Casimir bounds for Fe₈ as a sulfide-bridged trigonal prism with both ends capped

All 8 sites are Fe³⁺ (s = 5/2). H = Σ J Sᵢ·Sⱼ over 15 bonds (model values, cm⁻¹):
J = 300 on 1–2, 1–3, 1–4, 2–3, 2–4, 3–4, 5–6, 5–7, 5–8, 6–7, 6–8, 7–8
J = 250 on 2–5, 3–6, 4–7
Bound E₀, the lowest of its 1,679,616 energies, by splitting H into solvable pieces.

Bounds are rounded outwards (lower ones down, upper ones up). Gaps, the slack and its shares come from the printed numbers.

If H is a sum of pieces, E₀ is at least the sum of their lowest eigenvalues. S(A) sums the spins on the sites A, so S(A)² = Σ s(s+1) + 2Σ Sᵢ·Sⱼ. Two such spins of sizes a and b, coupled to c (written a ⊗ b → c), have S(A)·S(B) = [c(c+1) − a(a+1) − b(b+1)]/2. Images are under the 12 symmetries generated by (3 4)(6 7), (2 3)(5 6) and (1 8)(2 5)(3 6)(4 7).

Minimizing each bond, E₀ ≥ −12×300×(5/2)×(5/2 + 1) − 3×250×(5/2)×(5/2 + 1) = −38062.5. That would need S₂·S(1,3,4,5) = −4×8.75 = −35, below its minimum −27.5.

A star is a site with some of its neighbours. A linear program shares the couplings among stars:
  125 S₂·S(1,3,4,5) ≥ −125×(5/2)×(10 + 1) = −3437.5 [6 images]
  150 S₁·S(2,3,4) ≥ −150×(5/2)×(15/2 + 1) = −3187.5; likewise S₈·S(5,6,7)
  25 S₂·S(1,3,4) ≥ −25×(5/2)×(15/2 + 1) = −531.25; likewise S₃·S(1,2,4), S₄·S(1,2,3), S₅·S(6,7,8), S₆·S(5,7,8) and S₇·S(5,6,8)
Pairs in several pieces get their full J: 150 + 125 + 25 = 300 on 1–2; 2×125 + 2×25 = 300 on 2–3; 2×125 = 250 on 2–5 (and pairs equivalent by symmetry). So E₀ ≥ −6×3437.5 − 2×3187.5 − 6×531.25 = −30187.5. No weights do better: ⟨Sᵢ·Sⱼ⟩ = −85/12 on 1–2, 1–3, 1–4, 2–3, 2–4, 3–4, 5–6, 5–7, 5–8, 6–7, 6–8, 7–8; −6.25 on 2–5, 3–6, 4–7 obeys all such inequalities at this energy. But it makes S(1,2,3,4)² = 35 + 2×(−6×85/12) = −50, below its minimum 0.

Adding triangles and tetrahedra:
  150 S(1,2,3,4)² ≥ 0; likewise S(5,6,7,8)²
  250 S₂·S₅ ≥ −250×(5/2)×(5/2 + 1) = −2187.5; likewise S₃·S₆ and S₄·S₇
Subtract the squares' s(s+1) terms, 1200×8.75 = 10500. So E₀ ≥ −3×2187.5 − 10500 = −17062.5. Bicliques such as S(1,2)·S(3,4) gain nothing.

S(A)², S(B)² and S(A)·S(B) commute, so mixed pieces are solvable too, bonded or not:
  108 S₂·S(1,3,4,5) + 26.5 S(1,3,4,5)² is least at 5/2 ⊗ 5 → 5/2: 108×(−15) + 26.5×30 = −825 [6 images]
  −9 S₁·S(5,6,7) + 3 S(5,6,7)² is least at 5/2 ⊗ 7/2 → 6: −9×8.75 + 3×15.75 = −31.5 [2 images]
  −44 S₂·S(6,7,8) + 21.5 S(6,7,8)² is least at 5/2 ⊗ 5/2 → 5: −44×6.25 + 21.5×8.75 = −86.875 [6 images]
  −18 S(2,5)·S(3,6) + 8.5 S(2,5)² + 8.5 S(3,6)² is least at 0 ⊗ 0 → 0: −18×0 + 8.5×0 + 8.5×0 = 0 [3 images]
Pairs in several pieces get their full J: 108 + 2×53 + 2×43 = 300 on 1–2; 53 − 9 − 44 = 0 on 1–5; 2×108 + 53 + 43 + 6 − 18 = 300 on 2–3; 2×108 + 2×17 = 250 on 2–5; 2×53 − 18 − 2×44 = 0 on 2–6 (and pairs equivalent by symmetry). Subtract the squares' s(s+1) terms, 1143×8.75 = 10001.25. So E₀ ≥ −6×825 − 2×31.5 − 6×86.875 − 10001.25 = −15535.5.

Any state's mean energy bounds E₀ from above. A collinear state with 3, 4, 5, 8 down frustrates 1–2, 3–4, 5–8, 6–7 and gives −8×1875 − 3×1562.5 + 4×1875 = −12187.5. In a coupled state Sᵢ acts as gᵢS(A) (projection theorem), with g = 1 at first. Joining A to B adds the energy K times the product S(A)·S(B), where K = Σ J gᵢgⱼ over the bonds between them:
  Align S(1,7) to 5: g = 1/2.
  Align S(2,6) to 5: g = 1/2.
  Align S(3,5) to 5: g = 1/2.
  Align S(4,8) to 5: g = 1/2.
  S(1,7) with S(4,8), 5 ⊗ 5 → 0: product (0 − 30 − 30)/2 = −30, K = 2×300×(1/2)×(1/2) + 250×(1/2)×(1/2) = 212.5, energy −6375.
  S(2,6) with S(3,5), 5 ⊗ 5 → 0: product (0 − 30 − 30)/2 = −30, K = 2×300×(1/2)×(1/2) + 2×250×(1/2)×(1/2) = 275, energy −8250.
So E₀ ≤ −6375 − 8250 = −14625, with S = 0.

method | certified E₀ | relative gap to −14934
15 bonds | ≥ −38063 | 155%
+ 74 stars | ≥ −30188 | 102%
+ 10 triangles and tetrahedra | ≥ −17063 | 14%
+ 9 bicliques | ≥ −17063 | 14%
17 pieces as above | ≥ −15536 | 4.0%
best mixed pieces found (<0.1 s) | ≥ −15531 | 4.0%
SDP, ⟨O†O⟩ ≥ 0 for O linear in the spins (6 moments, <0.1 s) | ≥ −17063 | 14%
SDP, O quadratic (59 moments, 0.1 s) | ≥ −15311 | 2.5%
collinear | ≤ −12187 | 18%
coupled | ≤ −14625 | 2.1%
matrix-product state (80 multiplets kept, S = 1, 3 s) | ≤ −14934 | 0

Uncertified ⟨Sᵢ·Sⱼ⟩, averaged over images, in the matrix-product state (coupled state in brackets): −2.70 (−2.50) on 1–2, −2.51 (−2.50) on 2–3, −7.41 (−7.50) on 2–5. The last split's slack, −14934 + 15535.5 = 601.5, divides among its pieces by how far their means in that state (from unrounded correlations) exceed their minima:
piece | mean | minimum | share with images
108 S₂·S(1,3,4,5) + 26.5 S(1,3,4,5)² | −787.2 | −825 | 38%
−18 S(2,5)·S(3,6) + 8.5 S(2,5)² + 8.5 S(3,6)² | 60.4 | 0 | 30%
−44 S₂·S(6,7,8) + 21.5 S(6,7,8)² | −56.7 | −86.875 | 30%
−9 S₁·S(5,6,7) + 3 S(5,6,7)² | −25.4 | −31.5 | 2%